Bosons with three-body repulsion on the comb at filling 1/2

Each site of the infinite comb (a backbone of A sites, each with one B site hanging from it) holds any number of bosons, n = b†b. An A site (1/2 of all) has 2 backbone bonds and 1 tooth bond, and a B site has 1 tooth bond.
H = −Σ_backbone K_ij − Σ_tooth K_ij + Σ u_i, with K_ij = b_i†b_j + h.c. and u = (20/3)n(n − 1)(n − 2).
Bound e, the lowest energy per site at mean density ⟨n⟩ = 1/2.

Bounds and percentage ranges are rounded outwards (lower ends down, upper ends up), and the tail's coefficients down. Gaps and other percentages come from the printed numbers.

Anderson's bound writes H as a sum of overlapping cluster Hamiltonians h, each at least its lowest level. A chemical potential handles the density: replacing u by v = u + 1.73n shifts e by 0.865. Each h conserves N = Σ n, so small N can be diagonalized (levels at or near the minimum are rounded down, to certified floors). For the tail of large N, h is bounded by a sum of one-site floors, since ±K_ij ≤ n_i + n_j.
A backbone bond has h = −K₁₂ + (1/3)(v₁ + v₂). On |1, 1⟩, |2, 0⟩ (symmetrized) it is [173/150, −2; −2, 173/150]. For N = 0…4 the lowest levels are 0, −0.423, −0.8467, −0.463, 1.456. For whole n the floor is (20/9)n³ − (20/3)n² + 4.0211n ≥ 10n − 20.847 on each end, so h ≥ 10N − 41.694, which is at least 8.306 from N = 5 on.
A tooth bond, from A to B, has h = −K₁₂ + (1/3)v₁ + v₂. On |0, 2⟩, |1, 1⟩, |2, 0⟩ it is [3.46, −√2, 0; −√2, 173/75, −√2; 0, −√2, 173/150]. For N = 0…3 the lowest levels are 0, −0.001, −0.0021, 1.214. For whole n the floor is (20/9)n³ − (20/3)n² + 4.0211n ≥ n − 2.8467 on A and (20/3)n³ − 20n² + 14.063n ≥ n − 0.54067 on B, so h ≥ N − 3.38737, which is at least 0.6126 from N = 4 on.
So e ≥ −0.865 + 1/2 × (−0.8467) + 1/2 × (−0.0021) ≥ −1.290.

For the star of bonds around an A site, let h be 0.59u + 1.18n at the centre, plus the mean of 0.41u + 0.72n − K over its 2 backbone neighbours, plus u + 1.9n − K for its tooth neighbour. For N = 0…8 the lowest levels are 0, −0.196, −0.392, −0.3936, −0.183, 0.388, 1.454, 3.24, 6.634. For whole n the floor is (59/15)n³ − 11.8n² + 7.0466n ≥ 10n − 21.641 on the centre, (41/30)n³ − 4.1n² + (389/150)n ≥ 10n − 22.22 on each of 2 tips and (20/3)n³ − 20n² + (427/30)n ≥ 10n − 18.2 on one tip, so h ≥ 10N − 84.281, which is at least 5.719 from N = 9 on. The stars add up to H with u replaced by u + 1.9n, so e ≥ −0.95 + 1/2 × (−0.3936) ≥ −1.147.

Trial states bound e from above. The best Gutzwiller product of one-site states that was found has probabilities P(0), P(1), … ≈ 0.401, 0.443, 0.155, 0.001, <0.001, … with |⟨b⟩| = 0.81 on A, and 0.777, 0.201, 0.022, <0.001, … with |⟨b⟩| = 0.49 on B. From its unrounded amplitudes, on-site energy 0.0195 and hopping −1.0593 give e ≤ −1.039. Products of clusters of 2 sites, holding all the tooth bonds, give −1.051. Matrix-product states of bond dimension 2, 4, 8 and 12 give −1.087, −1.093, −1.094 and −1.094.

In the table, a cluster's bonds first have equal weights within a class, each with its share of its ends. Then each u, n and bond gets its own weight. The chemical potential is optimized for every entry. Sectors up to the listed N (lower for a row's smaller clusters) are certified one by one, on symmetric states, which hold the lowest level by Perron–Frobenius. A double star is a bond and every bond that touches it. Gaps from the reweighted bounds to −1.094 are relative to T = 1.11, the size of the hopping energy in the matrix-product state.
clusters | sites | N ≤ | states in the largest sector | e ≥ (equal) | e ≥ (reweighted) | gap | seconds
bonds | 2, 2 | 24 | 25 | −1.289 | −1.208 | 10% | 0.2
stars | 4 | 10 | 161 | −1.152 | −1.147 | 4.8% | 0.3
sections 2 sites long | 4 | 10 | 146 | −1.208 | −1.208 | 10% | 0.2
sections 3 sites long | 6 | 15 | 7872 | −1.143 | −1.142 | 4.3% | 4
double stars | 6, 4 | 15 | 7752 | −1.141 | −1.124 | 2.7% | 3

Once averaged over the lattice's symmetries, a state has the same ⟨n⟩, ⟨u⟩ and ⟨K⟩ throughout each class, and reweighting exploits that. The optimum of the equally weighted double stars has these uncertified averages (leaving out a cluster whose bonds' best weights are nearly 0, where any missing share lies):
part | averages | its best share of the class's u or K
α: 2 A sites of degree 3 | ⟨n⟩ = 0.73, ⟨u⟩ = 0.013 | 0.80
β: 2 A sites of degree 1 | ⟨n⟩ = 0.94, ⟨u⟩ = 0.025 | 0.19
γ: 2 B sites of degree 1 | ⟨n⟩ = 0.18, ⟨u⟩ = 0.0001 | 0.78
1 backbone bond α–α | ⟨K⟩ = 1.31 | 0.50
2 backbone bonds α–β | ⟨K⟩ = 1.57 | 0.50
2 tooth bonds α–γ | ⟨K⟩ = 0.72 | 1.00
After reweighting, ⟨u⟩ = 0.020 on A sites, ⟨u⟩ = 0.0002 on B sites, ⟨K⟩ = 1.48 on backbone bonds and ⟨K⟩ = 0.79 on tooth bonds. Leaving the weights of n, of u or of the bonds unoptimized gives −1.133, −1.130 or −1.136. With all weights free, also making equivalent sites agree on every P(n) up to n = 4 adds nothing visible. Thus −1.124 ≤ e ≤ −1.094, and the Gutzwiller bound is too high by 4.9% to 7.7% of T.

With the hopping scaled by s, using reweighted double stars:
s | e ≥ | Gutzwiller e ≤ | its largest |⟨b⟩|
1/4 | −0.279 | −0.255 | 0.80
1/2 | −0.560 | −0.514 | 0.80
3/4 | −0.841 | −0.776 | 0.81
5/4 | −1.408 | −1.305 | 0.82
3/2 | −1.693 | −1.573 | 0.82
2 | −2.266 | −2.114 | 0.83
As e is concave in s, the true hopping energy at s = 1 is at least (−2.266 + 1.094)/1 = −1.172 and at most (−1.094 + 0.279)/0.75 < −1.086.